Ground state of a quantum graph with one independent loop and six Dirichlet ends

The wires are AB, CE, DG, EF, FH, HJ, HK, JK, BO, EO, FO, JO, KO of length 1; BC, CD, HI, DO of length 3. On each, the Hamiltonian is −d²/dx². At an end marked O, ψ = 0. At the vertices A to K, ψ is continuous and its outgoing slopes add up to zero. Bound the lowest level λ₁.

Bounds are rounded outwards (lower ones down, upper ones up), and the tabulated energies are rounded up. Gaps come from the printed bounds.

The total length is 25, and cutting AB, DG or HI would isolate a part from O, so rearrangement onto an interval with one free end gives λ₁ ≥ π²/2500 ≥ 0.00394.

The torsion function w solves −w″ = 1. Its vertex values, named after the vertices, obey Σ(own − neighbour's)/ℓ = Σℓ/2, summed over a vertex's wires, of lengths ℓ:

2A − 2B = 1
−6A + 14B − 2C = 15
−2B + 10C − 2D − 6E = 21
−2C + 10D − 6G = 21
−2C + 6E − 2F = 3
−2E + 6F − 2H = 3
−2D + 2G = 1
−3F + 10H − I − 3J − 3K = 9
−2H + 2I = 9
−2H + 6J − 2K = 3
−2H − 2J + 6K = 3

So (A, B, C, D, E, F, G, H, I, J, K) = (128, 114, 204, 270, 114, 96, 284, 132, 258, 87, 87)/28.

wire | ℓ | w, with x from the first end | maximum | ∫w | ∫w²
AB | 1 | 32/7 − x²/2 | 32/7 at A | 185/42 | 19.4
BC | 3 | 57/14 + 18x/7 − x²/2 | 7.378 at x = 18/7 | 135/7 | 126.9
CD | 3 | 51/7 + 16x/7 − x²/2 | 485/49 at x = 16/7 | 387/14 | 256.4
CE | 1 | 51/7 − 19x/7 − x²/2 | 51/7 at C | 121/21 | 34.1
DG | 1 | 135/14 + x − x²/2 | 71/7 at G | 419/42 | 99.5
EF | 1 | 57/14 − x/7 − x²/2 | 57/14 at E | 23/6 | 14.7
FH | 1 | 24/7 + 25x/14 − x²/2 | 33/7 at H | 4.15 | 17.4
HI | 3 | 33/7 + 3x − x²/2 | 129/14 at I | 162/7 | 183.9
HJ | 1 | 33/7 − 31x/28 − x²/2 | 33/7 at H | 3.99 | 16.2
HK | 1 | 33/7 − 31x/28 − x²/2 | 33/7 at H | 3.99 | 16.2
JK | 1 | 87/28 + x/2 − x²/2 | 3.232 at x = 1/2 | 67/21 | 10.2
BO | 1 | 57/14 − 25x/7 − x²/2 | 57/14 at B | 89/42 | 5.9
DO | 3 | 135/14 − 12x/7 − x²/2 | 135/14 at D | 117/7 | 116.7
EO | 1 | 57/14 − 25x/7 − x²/2 | 57/14 at E | 89/42 | 5.9
FO | 1 | 24/7 − 41x/14 − x²/2 | 24/7 at F | 1.80 | 4.2
JO | 1 | 87/28 − 73x/28 − x²/2 | 87/28 at J | 1.64 | 3.5
KO | 1 | 87/28 − 73x/28 − x²/2 | 87/28 at K | 1.64 | 3.5

For a positive function, the least value of −w″/w is a lower bound (Barta), so λ₁ ≥ 1/max w ≥ 0.09859. As a trial state, w gives λ₁ ≤ ∫w/∫w² ≈ 135.4/934.6, at most 0.1449.

Grounding one more vertex (ψ = 0 there) gives a lowest level of at most λ₂. The new torsion function peaks at 9.837 for A, 9.534 for B, 225/26 for C, 9.008 for D, 148/17 for E, 125/13 for F, 9.076 for G, 9.860 for H, 10.05 for I, 10.03 for J and 10.03 for K. With C grounded it has A = 11/4, B = 9/4, D = 6, E = 33/26, F = 30/13, G = 13/2, H = 54/13, I = 225/26, J = 147/52, K = 147/52 and peaks at I, so Barta gives λ₂ ≥ 0.115.

With more digits, the energy of w is 135.40/934.58 ≈ 0.14488, and its variance is 25/934.58 − 0.14488² ≈ 0.00576. Temple's inequality needs λ₂ above that energy, so 0.115 is of no use with w. Each further step solves −v″ = w and replaces w by v. The table gives its energy and variance, and Temple's bound both with λ₂ ≥ 0.115 and with λ₂ ≥ 0.172, which an exact count of levels proves.

step | upper | variance | lower, with 0.115 | with 0.172 | smaller gap/upper | time so far
1 | 0.1449 | 0.00576 | no bound | no bound | – | <1 ms
2 | 0.13647 | 0.000287 | no bound | 0.1283 | 6.0% | 3 ms
3 | 0.13483 | 8.4×10⁻⁵ | no bound | 0.1325 | 1.7% | 5 ms
4 | 0.1341 | 4.3×10⁻⁵ | no bound | 0.1329 | 0.89% | 8 ms

With the bound on λ₂ at 1.28 times the last energy, this converges slowly. On a wire of length ℓ, a solution of energy k² is fixed by its end values, which allows an exact count. The number of levels below k² is Σ⌊kℓ/π⌋ plus the number of negative Gaussian pivots of the vertex matrix with diagonal Σ cot kℓ and off-diagonals −1/sin kℓ.

Here every kℓ is below π, so only the pivots count.

k | pivots, A to K | count
0.3646 | 2.62, 2.76, 3.19, 3.26, 5.10, 6.32, 0.029, 5.62, 0.291, 5.38, 0.171 | 0
0.3647 | 2.62, 2.75, 3.19, 3.26, 5.10, 6.32, 0.028, 5.56, 0.289, 5.33, −0.0085 | 1

The count alone gives 0.132933 ≤ λ₁ ≤ 0.133007.